SU(4) electrons at fillings 1/5, 3/5 and 3/2 of a Landau level that is 90% n = 1 and 10% n = 0, near a stronger dielectric

Electrons with four degenerate flavours on the infinite plane are confined to a Landau level that is 90% n = 1 and 10% n = 0, with ν particles per flux quantum. Lengths are in magnetic lengths ℓ, and energies in e²/ℓ. A half-space with 9 times the host's permittivity begins at distance 3, which gives each unit charge an image −0.8. The pair potential is v(r) = 1/r − 0.8/√(r² + 36), with transform v̂(k) = 2π(1 − 0.8 exp(−6k))/k. The level's form factor is F = 1 − (9/20)x, with x = k². We bound ε, the least interaction energy per particle less the uniform mean field, over all flavour states, in this projected model.

Bounds are rounded outwards: lower ones and their terms down, and upper ones (the trial states' energies) up. Gaps and percentages come from the printed numbers.

The guiding centres Rⱼ have a structure factor s = ⟨|Σⱼ exp(ik·Rⱼ)|²⟩/N ≥ 0, averaged over angles and without the mean density's peak. Write x = k² and [f] = ∫s f exp(−x/2) dx. A particle has on average aₘ = 2ν − 2(−1)ᵐ + [Lₘ] ≥ 0 partners of relative angular momentum m, with Laguerre's Lₘ(x). Swapping a pair's flavours gives −(−1)ᵐ, so the SU(4) generators' structure factor, also nonnegative, has moments [Lₘ]′ = 15/2 − (5/4)aₘ for even m and −15/2 + (3/4)aₘ for odd m. With U = (1 − (9/20)x)² v̂/(4π), ε = ε₀ + [U]/2, where ε₀ = −½∫U exp(−x/2) dx = −0.38111, rounded down. Since s ≥ 0, any W ≤ U has [W] ≤ [U], and any Y ≥ 0 has [Y] ≥ 0. A certificate is a W whose moment the constraints bound from below. Interval arithmetic proves each inequality for all x > 0.

ν = 1/5.
W = 0.173L₀ + 0.065L₁ + 0.1L₂ + 0.019L₃ = 0.357 − 0.322x + 0.157x²/2 − 0.019x³/6 ≤ U

x | 0.5 | 1 | 1.8 | 4 | 7.6 | 10 | 15
U | 0.4198 | 0.1510 | 0.0135 | 0.1600 | 1.062 | 1.937 | 4.268
W | 0.2152 | 0.1103 | 0.0133 | 0.1223 | 1.054 | 1.820 | 2.502

So [W] = 0.378 − 0.714ν + 0.173a₀ + 0.065a₁ + 0.1a₂ + 0.019a₃, and ε ≥ −0.38111 + 0.11760 = −0.26351.

ν = 3/5.
W = 0.062L₀ + 0.068L₂ + 0.006L₃ = 0.136 − 0.154x + 0.086x²/2 − 0.006x³/6 ≤ U

x | 0.5 | 1 | 2 | 2.7 | 4 | 7 | 13.1
U | 0.4198 | 0.1510 | 0.0035 | 0.0141 | 0.1600 | 0.8736 | 3.310
W | 0.0696 | 0.0240 | −0.0080 | 0.0140 | 0.1440 | 0.8220 | 3.250

So [W] = 0.248 − 0.272ν + 0.062a₀ + 0.068a₂ + 0.006a₃, and ε ≥ −0.38111 + 0.04240 = −0.33871.

ν = 3/2. No short certificate was found that gains much.

Upper bounds come from Hartree–Fock states with full flavours and one partly filled. Uniform occupation f of a flavour gives its particles fε₀.

State | ν = 1/5 | ν = 3/5 | ν = 3/2
uniform occupation | −0.0762 | −0.2286 | −0.3175
stripes | −0.1976 (period 5.2) | −0.3001 (period 4.7) | −0.3477 (period 4.7)
triangular Wigner crystal | −0.2311 | −0.3060 (of holes) | −0.3479
triangular crystal of 2-particle bubbles | −0.1665 | −0.3036 (of holes) | −0.3491
triangular crystal of 3-particle bubbles | – | −0.2882 (of holes) | −0.3461

Optimized lower bounds follow, first from the pair constraints up to a given m, and last with one group of them left out.

Constraints | ν = 1/5 | ν = 3/5 | ν = 3/2 | Time
s ≥ 0 alone | −0.3812 | −0.3812 | −0.3812 | –
m ≤ 1 | −0.3812 | −0.3812 | −0.3812 | 0.06 s
m ≤ 3 | −0.2626 | −0.3380 | −0.3812 | 0.08 s
m ≤ 5 | −0.2510 | −0.3380 | −0.3812 | 0.1 s
m ≤ 7 | −0.2494 | −0.3379 | −0.3812 | 0.1 s
m ≤ 11 | −0.2493 | −0.3379 | −0.3812 | 0.2 s
m ≤ 15 | −0.2492 | −0.3379 | −0.3812 | 0.2 s
m ≤ 19 | −0.2491 | −0.3379 | −0.3812 | 0.3 s
m ≤ 18 without aₘ ≥ 0 | −0.3812 | −0.3812 | −0.3812 | –
m ≤ 19 without the flavour channel | −0.2491 | −0.3379 | −0.3812 | –

With gaps relative to the best trial energy:
At ν = 1/5, −0.2491 ≤ ε ≤ −0.2311 (7.8%); at maximal polarization, the pair constraints of the one partly filled flavour give ε ≥ −0.2489.
At ν = 3/5, −0.3379 ≤ ε ≤ −0.3060 (10%); at maximal polarization, the pair constraints of the one partly filled flavour give ε ≥ −0.3316.
At ν = 3/2, −0.3812 ≤ ε ≤ −0.3491 (9.2%); at maximal polarization, the pair constraints of the one partly filled flavour give ε ≥ −0.3605.

The first amplitudes at the relaxations' optima are uncertified, and 0 means under 0.0005. They're left out for ν = 3/2.

m | 0 | 1 | 2 | 3 | 4 | 5 | 6 | 7
pseudopotential Vₘ | 0.500 | 0.323 | 0.319 | 0.201 | 0.155 | 0.128 | 0.109 | 0.0956
ν = 1/5: aₘ with pair constraints | 0 | 0 | 0 | 0 | 0 | 0 | 0 | 0
in the best trial state | 0 | 0.01 | 0 | 0.17 | 0 | 0.71 | 0 | 1.38
ν = 3/5: aₘ with pair constraints | 0 | 1.62 | 0 | 0 | 4.88 | 1.38 | 0 | 0
in the best trial state | 0 | 1.72 | 0 | 2.67 | 0 | 2.74 | 0 | 2.19